Two qubits with antisymmetric exchange, and one mode with transverse coupling

With Pauli matrices X, Y, Z and an untruncated oscillator a, in units of a's quantum,
H = 1.5(Z₁ + Z₂) + 0.5(X₁Z₂ − Z₁X₂) + a†a + (X₁ + 0.5X₂)(a + a†).
Bound the ground energy E from below, by sums of squares and by constraints on the ground state's moments.

Bounds are rounded outwards (lower ones down, upper ones up). Gaps and percentages come from the printed numbers, unless stated otherwise.

H is real. A Ritz state with up to 16 quanta gives E ≤ −3.7055203, which is S ≈ 0.543 below the uncoupled level at −3.1623. Dropping the square A†A with A = X₁ + 0.5X₂ + a leaves −1.25 + 1.5(Z₁ + Z₂) − X₁X₂ + 0.5(X₁Z₂ − Z₁X₂), so E ≥ −4.5667, a gap of 1.6 S.

Any other squares A†A may be dropped too, if what remains acts on the qubits alone. Letting A combine a, a† and qubit operators of the same symmetry gives −3.7905, closing 90% of that gap. Further terms in A, the best pair first, with the runners-up in brackets:
Z₁a and Z₁a†: −3.7379, 96% closed (in their place, the pair with X₁X₂a would reach about −3.7440 and that with X₂a −3.7463).
X₂a and X₂a†: −3.7160, 99% closed (in their place, the pair with Z₁X₂a would reach about −3.7160 and that with X₁a −3.7206).

Pruned and rounded, such a certificate is H = R + Σ Qᵢⱼvᵢ†vⱼ, with Q positive semidefinite and given by its lower triangle:
v = (X₁, iY₁, X₂, iY₂, iY₁X₂, Y₁Y₂, Z₁X₂, iZ₁Y₂, a, a†),
Q = [1.008; −0.499, 0.41; 0.526, −0.499, 0.63; −0.532, 0.435, −0.533, 0.467; 0.156, −0.128, 0.156, −0.136, 0.042; 0.014, −0.15, 0.22, −0.161, 0.047, 0.13; 0.018, −0.2, 0.292, −0.213, 0.062, 0.17, 0.228; −0.121, 0.099, −0.121, 0.105, −0.031, −0.036, −0.048, 0.026; 0.814, −0.24, 0.183, −0.256, 0.075, −0.135, −0.179, −0.058, 0.827; 0.186, −0.24, 0.317, −0.256, 0.075, 0.135, 0.179, −0.058, 0, 0.173].
Expanding reproduces H's terms with oscillators, here up to adjoints:
X₁a: 0.814 + 0.186 = 1
X₂a: 0.183 + 0.317 = 0.5
a†a: 0.827 + 0.173 = 1
iY₁a: 0.24 − 0.24 = 0
iY₂a: 0.256 − 0.256 = 0
iY₁X₂a: −0.075 + 0.075 = 0
Y₁Y₂a: −0.135 + 0.135 = 0
Z₁X₂a: −0.179 + 0.179 = 0
iZ₁Y₂a: 0.058 − 0.058 = 0
What remains is R = −3.114 − 0.196X₁ − 0.292Z₁ + 0.256X₂ + 0.244Z₂ − 0.652X₁X₂ + 0.098X₁Z₂ − 0.628Y₁Y₂ − 0.188Z₁X₂ − 0.668Z₁Z₂, whose lowest eigenvalue gives E ≥ −3.839. This short version closes 85% of the first gap.

Allowing every A that is linear in the oscillator is the same as minimizing ⟨H⟩ over moments of degree 2 with all ⟨A†A⟩ ≥ 0, and gives −3.7080. An eigenstate also has ⟨[H, O]⟩ = 0, which that optimum violates. Of the most violated cases, these four gain most, with shares from unrounded bounds:
[H, X₂a²] = −a − 2X₁X₂a − 2X₂a² + 3iY₂a² + iX₁Y₂a² has the mean −0.069. Imposed alone, it closes 10% of what is left.
[H, Z₂a] = −0.5iY₂ − X₁Z₂ − Z₂a + iZ₁Y₂a − i(Y₂a² + Y₂a†a) has the mean 0.017. Imposed alone, it closes 7.3% of what is left.
[H, X₁a] = −1 − 0.5X₁X₂ − X₁a + 3iY₁a − iY₁X₂a has the mean 0.011. Imposed alone, it closes 3.1% of what is left.
[H, Z₁a] = −iY₁ − 0.5Z₁X₂ − Z₁a − iY₁Z₂a − 2i(Y₁a² + Y₁a†a) has the mean 0.014. Imposed alone, it closes 1.9% of what is left.
A ground state has ⟨O†[H, O]⟩ ≥ 0 as well, since O cannot lower its energy. One case limits the fourth moment:
O = a²: ⟨2X₁a†²a + X₂a†²a + 2a†²a²⟩ ≤ 0.

In the table O runs over the products whose commutator fits the degree, and ⟨Oᵢ†[H, Oⱼ]⟩ is a positive matrix.
constraints | moments | lower bound | gap/S | time
degree 2: squares | 51 | −3.7080 | 0.0046 | 20 ms
and [H, O] | 51 | −3.70571 | 3.5e-4 | 20 ms
and O†[H, O] | 51 | −3.70565 | 2.4e-4 | 50 ms
degree 4: squares alone | 125 | −3.7080 | 0.0046 | 60 ms
and O†[H, O] for O = a² | 125 | −3.70632 | 0.0015 | 50 ms
and [H, O] | 125 | −3.705614 | 1.7e-4 | 60 ms
and O†[H, O] | 125 | −3.7055219* | 2.9e-6 | 0.3 s
*Proved, but the solver was too inaccurate to tell whether these constraints give more.
Squares of degree 4 alone gain nothing, as their quartic terms cannot cancel. The solver's residuals are bounded with the ground state's ‖aᵏψ‖ ≤ 1.5ᵏ, which follows from taking those powers for O. Maximizing ⟨H⟩ under the last row's constraints gives E ≤ −3.7055188 with no trial state.

With ⟨H⟩ held below the Ritz bound, the sixth row encloses these moments of the equal mixture of ground states:
moment | first row's optimum (uncertified) | proved
⟨Z₁⟩ | −0.571 | [−0.572, −0.569]
⟨Z₂⟩ | −0.902 | [−0.907, −0.905]
⟨X₁Z₂⟩ | −0.623 | [−0.642, −0.635]
⟨Z₁X₂⟩ | 0.028 | [0.017, 0.022]
⟨X₁a⟩ | −0.803 | [−0.797, −0.793]
⟨X₂a⟩ | −0.418 | [−0.410, −0.407]
⟨a²⟩ | 1.012 | [0.997, 1.002]
⟨a†a⟩ | 0.849 | [0.834, 0.841]